Five particles with springs and Coulomb repulsion in two dimensions: the lowest level of each permutation symmetry

Five particles of equal mass move in the two-dimensional continuum at zero total momentum, with H = Σpᵢ²/2m + Σv(rᵢⱼ) over 10 pairs and v(r) = r² + 0.5/r. Units are ħ = m = 1. Functions of their positions are sorted by Young diagrams, from the symmetric [5] to the antisymmetric [1,1,1,1,1]. Bound the bottom E of the spectrum for each diagram. Which orderings follow?

Bounds and ranges are rounded outwards (lower ends down, upper ends up). Gaps come from the printed numbers.

Pairs. At zero total momentum H is the sum over pairs of ap² + v with a = 2/5 (Hall–Post), so an even pair is above that operator's lowest even level, and an odd pair above its lowest odd one. These are at least 2.206 and 3.067. On average, even pairs outnumber odd ones by the diagram's content, Σ(column − row).
Stars. H is also half the sum, over each choice of a central particle, of the others moving independently around it in ap² + v with a = 1/4 (Lévy-Leblond). They must fill its levels as if each column of the diagram were one kind of fermion. Let Fₙ be the sum of the lowest n states; labels such as 1p count the levels within a partial wave. A column of length n then contributes [(5 − n)Fₙ + nFₙ₋₁]/2. The lowest states are at or above 1.999 (1s), 2.596 (1p ×2) and 3.459 (1d ×2).
diagram | content | even, odd pairs | pairs: E ≥
[5] | 10 | 10, 0 | 22.06
[4,1] | 5 | 7.5, 2.5 | 24.21
[3,2] | 2 | 6, 4 | 25.50
[3,1,1] | 0 | 5, 5 | 26.36
[2,2,1] | −2 | 4, 6 | 27.22
[2,1,1,1] | −5 | 2.5, 7.5 | 28.51
[1,1,1,1,1] | −10 | 0, 10 | 30.67
Stars beat pairs for none of these; for [1,1,1,1,1] they give 2.5 F₄ ≥ 26.62.

Upper bounds come from one determinant for each column, a product that has exactly that symmetry because the columns fill nested sets of oscillator orbitals, the lowest being exp(−r²/2s), filled in the order x, y, xx, xy, …. With Q quanta, their internal kinetic energy is (Q + 4)/2s, and their potential energy is a sum of Talmi integrals Iₖ, the means of v in the densities r²ᵏ exp(−r²/2s). As v is convex in r², any tangent α + λr² lies below it, and that solvable problem bounds E from the same side (envelope theory). The gap to the best lower bound is relative to the trial state's kinetic energy.
diagram | Q | ⟨V⟩ | s | E ≤ | envelope: E ≥ | gap
[5] | 0 | 10I₀ | 0.453 | 22.79 | 18.58 | 17%
[4,1] | 1 | (15/2)I₀ + (5/2)I₁ | 0.413 | 24.92 | 21.20 | 12%
[3,2] | 2 | (23/4)I₀ + (7/2)I₁ + (3/4)I₂ | 0.388 | 27.21 | 23.94 | 22%
[3,1,1] | 2 | 5I₀ + 5I₁ | 0.386 | 26.92 | 23.94 | 7.2%
[2,2,1] | 3 | (7/2)I₀ + (11/2)I₁ + I₂ | 0.369 | 29.24 | 26.76 | 21%
[2,1,1,1] | 4 | (19/8)I₀ + (15/2)I₁ − (17/8)I₂ + (9/4)I₃ | 0.358 | 31.81 | 29.65 | 19%
[1,1,1,1,1] | 6 | (79/8)I₁ − (19/4)I₂ + (39/8)I₃ | 0.342 | 36.74 | 35.53 | 8.3%

What follows. The bounds order 20 of the 21 pairs of diagrams, through chains of these steps: [5] is below [4,1]; [4,1] is below [3,2] and [3,1,1]; [3,2] and [3,1,1] are below [2,2,1]; [2,2,1] is below [2,1,1,1]; [2,1,1,1] is below [1,1,1,1,1]. The step from [5] to [4,1] costs between 1.4 and 2.9.